Sum-rule bounds on the polarizability of HNSe

HNSe lies in the yz plane, with z pointing from N to Se and H on the +y side. It has N–H = 1.03 Å, N–Se = 1.72 Å and ∠HNSe = 108°. Ĥ is the Coulomb Hamiltonian of 8 electrons (34 more are frozen) in 8 orbitals: 14a′² 15a′² 5a″² 16a′² of Hartree–Fock (RHF) in aug-cc-pVDZ, and the 4 virtual combinations spanning their coupled response to an electric field along y. Its rounded integrals define a finite-basis problem, not the continuum one. Energies are in Eh, with totals counted from E(RHF) = −2454.767 Eh. The Fock levels are 14a′ −0.616 (55% on N), 15a′ −0.508 (61% on N), 5a″ −0.438 (51% on Se), 16a′ −0.341 (86% on Se), v₁ 0.182, v₂ 0.268, v₃ 0.303 and v₄ 0.334. Percentages are uncertified weights of orbitals on atoms and, below, of vectors in excitations i → a of the RHF determinant (only the largest are listed).

ψ is the lowest of 924 ¹A′ states (in Cs). An excited state n, at ω above it, has strength s = |⟨n|Y|ψ⟩|², where Y sums the electrons' coordinates. Bound α_yy = 2Σs/ω in atomic units, from the sums m_k = Σsωᵏ, which are expectation values in ψ, and a sharp floor under ω. Bounds are rounded outwards. Widths are taken from the printed bounds; other table entries, intermediate steps and diagnostics use unrounded values.

Y takes ψ into 923 excited ¹A′ states, as 24% 16a′ → v₁, 19% 5a″ → v₃ and 14% 16a′ → v₂. The lowest (96% 16a′ → v₁) has ω ≥ Δ = 0.296. Both ψ and Δ come from an untimed diagonalization, and are then verified. The sums are m₀ = 7.16568, m₁ = 3.64752, m₂ = 1.96351 and m₃ = 1.10989. Putting every ω at Δ gives Unsöld's α_yy ≤ 2m₀/Δ = 14.331/0.296 ≈ 48.5. The mean is a₁ = m₁/m₀ = 0.50903, so by convexity α_yy ≥ 14.331/0.50903 ≈ 28.1. With the variance b₁² = m₂/m₀ − a₁² ≈ 0.01491, the worst case is a 2×2 matrix with elements a₁, b₁ and a* that has one level at Δ. That needs a* = 0.296 + 0.01491/(0.50903 − 0.296) ≈ 0.3660, so α_yy ≤ 14.331/(0.50903 − 0.01491/0.3660) ≈ 30.7. From m₃ the true element is a₂ ≈ 0.5245, and 14.331/(0.50903 − 0.01491/0.5245) ≈ 29.81 is a lower bound again. In general the sums through m_2k fix k Lanczos steps, and α_yy = 2m₀/(a₁ − b₁²/(a₂ − b₂²/…)). As the derivatives of 1/ω alternate in sign, this is too low when cut off after a_k (Gauss), and too high when closed by the a* that puts a pole at Δ (Radau):
k | a_k | b_k | a* | α_yy ≥ | ≤ | width/middle
1 | 0.5090 | 0.1221 | 0.3660 | 28.1 | 30.7 | 8.8%
2 | 0.5245 | 0.2819 | 0.7974 | 29.81 | 30.24 | 1.4%
3 | 1.288 | 0.4733 | 0.7528 | 30.056 | 30.142 | 0.29%
4 | 1.427 | 0.6972 | 1.017 | 30.094 | 30.120 | 0.086%
5 | 1.494 | 0.7743 | 1.553 | 30.1088 | 30.1163 | 0.025%

The 5 steps take 7 ms. At k = 2, Gauss puts the rounded strengths 3.810 at 0.394 and 3.356 at 0.639, and Radau 1.431 at 0.296, 5.593 at 0.552 and 0.141 at 0.983. The uncertified spectrum's main lines are 0.923 at 0.297 (96% 16a′ → v₁), 1.21 at 0.389 (89% 16a′ → v₂) and 1.77 at 0.575 (65% 14a′ → v₁). Radau's pole at Δ gives 32% of its bound, and the real level 21% of α_yy. The upper side has 30% of the unrounded slack. The oscillator strengths sum to 2m₁ = 7.30, against 8 active electrons.

For comparison, coupled Hartree–Fock with all electrons and all of aug-cc-pVDZ gives α_yy = 30.9 (uncertified). At a frequency ν < 0.296, 2/ω becomes 1/(ω − ν) + 1/(ω + ν). At k = 5, the ν² coefficient of α_yy lies in [167.3, 168.6], and α_yy(ν) in:
ν | k = 1 | k = 2 | k = 5
0.089 | [29.0, 32.3] | [31.06, 31.75] | [31.516, 31.538]
0.18 | [32.1, 39.7] | [35.8, 38.4] | [37.33, 37.53]
0.27 | [39.1, 95.1] | [49.1, 84.6] | [62.1, 73.1]

Changing N–Se from 1.72 Å, with new orbitals:
N–Se | Δ | m₀ | a₁ | b₁ | α_yy at k = 1 | at k = 5
1.50 Å | 0.265 | 6.848 | 0.5023 | 0.149 | [27.2, 31.1] | [30.305, 30.321]
2.00 Å | 0.321 | 7.469 | 0.5058 | 0.112 | [29.5, 31.6] | [31.1163, 31.1210]
2.30 Å | 0.323 | 7.817 | 0.5022 | 0.123 | [31.1, 33.7] | [33.1501, 33.1549]
2.80 Å | 0.296 | 7.652 | 0.4839 | 0.135 | [31.6, 35.0] | [34.5065, 34.5137]

So α_yy is lower at 1.72 Å than at any other value shown.